Effective mass along ∇z from the ground state's density, in an orthorhombic lattice with space group Pmmm

In the infinite continuum, H = −∇² + (∇²√ρ)/√ρ has ground state √ρ, where

ρ = 1 + 0.2 C₁ + 0.25 C₂ − 0.4 C₃
C₁ = cos y
C₂ = cos x cos y
C₃ = cos y cos z

The coordinates are the phases of the reciprocal basis vectors, in which ∇² = ∂x² + 0.75∂y² + 1.25∂z². For small k along ∇z the lowest band is φ|k|². Bound φ = m/m*, which is also a mean-field condensate's superfluid fraction at this density.

Bounds are rounded outwards (lower ones down, upper ones up). Percentages come from the printed numbers.

For periodic u, the state √ρ exp(iκ(z + u)) has energy κ²J, where J = ⟨ρ|∇(z + u)|²⟩ is a mean over the cell. The best u is exact to order κ², so φ = min J/1.25. Term by term, 0.15 ≤ ρ ≤ 1.85, so φ ≥ 0.15. By Cauchy–Schwarz, any conserved current also gives a lower bound. A uniform one gives φ ≥ 1/⟨1/ρ⟩ ≥ 0.89, and straight streamlines (Leggett) the mean of each line's harmonic mean, φ ≥ 0.95. At fixed z, ρ averages to 1, so no u(z) improves on φ ≤ 1.

Any u has a residual r = ∇·ρ∇(z + u), and correcting it would lower J by exactly ⟨r (−∇·ρ∇)⁻¹ r⟩. Replacing ρ there by its extremes puts the minimum between J − R/0.15 and J − R/1.85, where R = ⟨r (−∇²)⁻¹ r⟩. These seven waves are needed, with −∇²f = tf:

wave | t | mean square
f₁ = cos y sin z | 2 | 1/4
f₂ = sin z | 1.25 | 1/2
f₃ = cos x sin z | 2.25 | 1/4
f₄ = cos 2y sin z | 4.25 | 1/4
f₅ = sin 2z | 5 | 1/2
f₆ = cos x cos 2y sin z | 5.25 | 1/8
f₇ = cos 2y sin 2z | 8 | 1/4

∇z·∇C₁ = 0, ∇z·∇C₂ = 0 and ∇z·∇C₃ = −1.25 f₁. So u = 0 has r = 0.5 f₁ and R = 0.5²×(1/4)/2 ≈ 0.03125, giving 0.833 ≤ φ ≤ 0.987, which gains nothing from below. Next vary u in f₁.

−∇·(C₁∇f₁) = (5/8) f₂ + (11/8) f₄
−∇·(C₂∇f₁) = (5/8) f₃ + (11/8) f₆
−∇·(C₃∇f₁) = (5/8) f₅ + f₇

With coefficient c₁, J = 1.25 − 0.25 c₁ + 0.5 c₁². Near its minimum, u = 0.25 f₁ has J ≈ 1.21875 and
r = −0.03125 f₂ − 0.0390625 f₃ − 0.06875 f₄ + 0.0625 f₅ − 0.0859375 f₆ + 0.1 f₇.
Then R ≈ 0.00172 (its largest parts being 23% from f₅, 23% from f₂ and 18% from f₇), so 0.9658 ≤ φ ≤ 0.9743. The best u has the symmetry of ∇z·∇ρ, and all such waves up to a cutoff give:

symmetrized waves in u | J/1.25 ≤ | φ ≥ | φ ≤ | width/(1 − φ) | time
2 with t ≤ 2 | 0.9747 | 0.9673 | 0.9741 | 25% | 0.8 ms
5 with t ≤ 4.25 | 0.9743 | 0.9691 | 0.9739 | 18% | 0.7 ms
11 with t ≤ 6 | 0.9738 | 0.9714 | 0.9736 | 8.2% | 0.8 ms
26 with t ≤ 12 | 0.97333 | 0.97313 | 0.97331 | 0.67% | 1 ms
60 with t ≤ 21 | 0.973283 | 0.973257 | 0.973281 | 0.090% | 1 ms
133 with t ≤ 37.25 | 0.9732767 | 0.9732746 | 0.9732765 | 0.0071% | 3 ms
293 with t ≤ 63.75 | 0.97327612 | 0.97327602 | 0.97327611 | 0.00034% | 6 ms

So 1.02745766 ≤ m*/m ≤ 1.02745777. Second order in ρ − 1 gives 1 − 0.03125/1.25, which is provably too high, by about 6.5% of 1 − φ. Along ∇x, φ lies in [0.9904, 0.9905], so that direction is lighter. Along ∇y, φ lies in [0.9550, 0.9551], so that direction is heavier.

Changing the modulation gives:

ρ | second order | certified φ
1 + 0.1 C₁ + 0.125 C₂ − 0.2 C₃ | 0.9938 | [0.9936, 0.9937]
1 + 0.25 C₂ − 0.4 C₃ | 0.9750 | [0.9740, 0.9741]
1 + 0.2 C₁ − 0.4 C₃ | 0.9750 | [0.9737, 0.9738]
1 + 0.2 C₁ + 0.25 C₂ | 1 | 1